Magnetization steps of spins 1 on a triangulated polyhedron with 16 vertices

All 16 sites have spin s = 1. H = Σ J Sᵢ·Sⱼ over 42 bonds:
J = 1 on the path 1–2–…–16, 1–3, 1–4, 1–5, 2–5, 2–7, 2–8, 3–8, 3–9, 3–10, 4–10, 4–11, 5–7, 5–11, 6–11, 6–13, 7–13, 7–15, 8–15, 8–16, 9–16, 10–12, 10–16, 11–13, 12–14, 12–16, 13–15, 14–16
Bound the lowest energy E(S) of each total spin. With M the total Sᶻ, which M are provably the ground state's in H − hM?

Bounds on E(S) are rounded outwards (lower ones down, upper ones up), and the largest ε is rounded up. Gaps, steps and percentages come from the printed numbers.

The polarized state has E(16) = 42×1 = 42. A magnon Σ uᵢS⁻ᵢ lowers this by ε if εuᵢ = Σⱼ J sⱼ(uᵢ − uⱼ). Here Σⱼ J sⱼ is 4 on {1,6,9,14}, 5 on {2,4,12,15} and 6 on {3,5,7,8,10,11,13,16}, which leads to ε(ε − 3)(ε − 5)²(ε − 6)(ε − 7)²(ε − 8)(ε² − 11ε + 26)(ε³ − 15ε² + 66ε − 74)(ε³ − 17ε² + 86ε − 118) = 0. The largest ε is the top root of ε³ − 17ε² + 86ε − 118, just under 8.5781. With each spin split into 2s spins 1/2, magnons are bosons whose hard cores and SᶻSᶻ repulsion (J > 0) only raise the energy, so E(16 − k) ≥ 42 − 8.5781k, and ε is the saturation field.

For S = 8, split H − 4M into solvable pieces and their symmetry images, whose minima add up to a lower bound. S(A) sums the spins on the sites A. M′ is a piece's own M:
  0.25 S(1,2,3)² − M′ is least at spin 1: 0.25×2 − 1×1 = −0.5 [8 images]
  0.25 S(2,3,8)² − 0.5M′ is least at spin 0: 0.25×0 − 0.5×0 = 0 [8 images]
  0.25 S(2,7,8)² − M′ is least at spin 1: 0.25×2 − 1×1 = −0.5; likewise S(4,10,11)², S(7,8,15)² and S(10,11,12)²
  0.25 S(3,8,9)² − 0.5M′ is least at spin 0: 0.25×0 − 0.5×0 = 0 [8 images]
Bonds in several pieces get their full J: 2×0.5 = 1 on 1–2, 1–3, 2–3, 2–7, 3–8, 3–9, 6–7, 7–8 (and bonds equivalent by symmetry). The pieces' fields total 4×1 = 4 on 1, 14; 3×1 + 2×0.5 = 4 on 2, 4, 12, 15; 2×1 + 4×0.5 = 4 on 3, 5, 7, 8, 10, 11, 13, 16; 4×0.5 = 2 on 6, 9. The field missing on single spins costs at most 2×2×1 = 4. Subtract the squares' s(s+1) terms, 42. The sum is −8×0.5 − 4×0.5 − 4 − 42 = −52, so at M = S, E(S) ≥ −52 + 4S.

A moment bound minimizes ⟨H⟩ requiring only ⟨O†O⟩ ≥ 0 for spin polynomials O of a given degree, and that S² acts as S(S+1) in the moments used. From degree 2 it also uses two facts about a sector's lowest state: ⟨[H, Sᵢ·Sⱼ×Sₖ]⟩ = 0, and ⟨[O, [H, O]]⟩ ≥ 0 for O = Σ c Sᵢ·Sⱼ. At S = 8 the sizes are 28 (<0.1 s) and 1118 (3 s) moments. Certified bounds on E(S), with the pieces retuned for each S:
S | multiplets | magnons ≥ | pieces ≥ | degree 1 ≥ | degree 2 ≥ | trial ≤
15 | 15 | 33.421 | 33.000 | 13.999 | 33.168 | 33.422
14 | 120 | 24.843 | 24.000 | 6.499 | 24.994 | 25.361
13 | 664 | 16.265 | 15.000 | −0.501 | 17.442 | 17.954
12 | 2820 | 7.687 | 6.078 | −7.001 | 10.486 | 11.119
11 | 9708 | −0.891 | −0.975 | −13.001 | 4.102 | 4.877
10 | 28,000 | −9.469 | −7.889 | −18.441 | −1.734 | −0.897
9 | 69,120 | −18.047 | −13.924 | −23.124 | −7.030 | −6.172
8 | 148,122 | −26.625 | −19.863 | −26.979 | −11.759 | −11.153
7 | 278,070 | −35.203 | −24.000 | −30.154 | −15.782 | −15.128
6 | 459,576 | −43.781 | −28.000 | −32.841 | −19.061 | −18.279
5 | 669,240 | −52.360 | −32.000 | −35.045 | −21.704 | −20.704
4 | 854,880 | −60.938 | −35.600 | −36.770 | −23.796 | −22.565
3 | 945,504 | −69.516 | −37.993 | −38.020 | −25.371 | −24.032
2 | 877,320 | −78.094 | −40.000 | −38.802 | −26.443 | −25.137
1 | 625,992 | −86.672 | −42.000 | −39.117 | −27.023 | −25.723
0 | 227,475 | −95.250 | −42.000 | −38.784 | −27.109 | −25.918

Relative to the spectrum's width, about 42 + 25.918 = 67.918, the worst gaps to the trial energies are 102% for magnons (at S = 0), 24% for pieces (at S = 1), 29% for degree 1 (at S = 15) and 2.0% for degree 2 (at S = 3).

M = S is lowest wherever its trial energy − hS is below the lower bound − hS′ of every other spin S′. That proves these steps below saturation:
  M = 14 between h = 25.361 − 17.442 = 7.919 and 33.421 − 25.361 = 8.06
  M = 15 between h = 33.422 − 24.994 = 8.428 and 42 − 33.422 = 8.578
The widest of these, at 15/16 of the full M, spans 1.7% of the saturation field. The table leaves M = 0, 1, 2, 3, 4, 5, 6, 7, 8, 9, 10, 11, 12 and 13 undecided.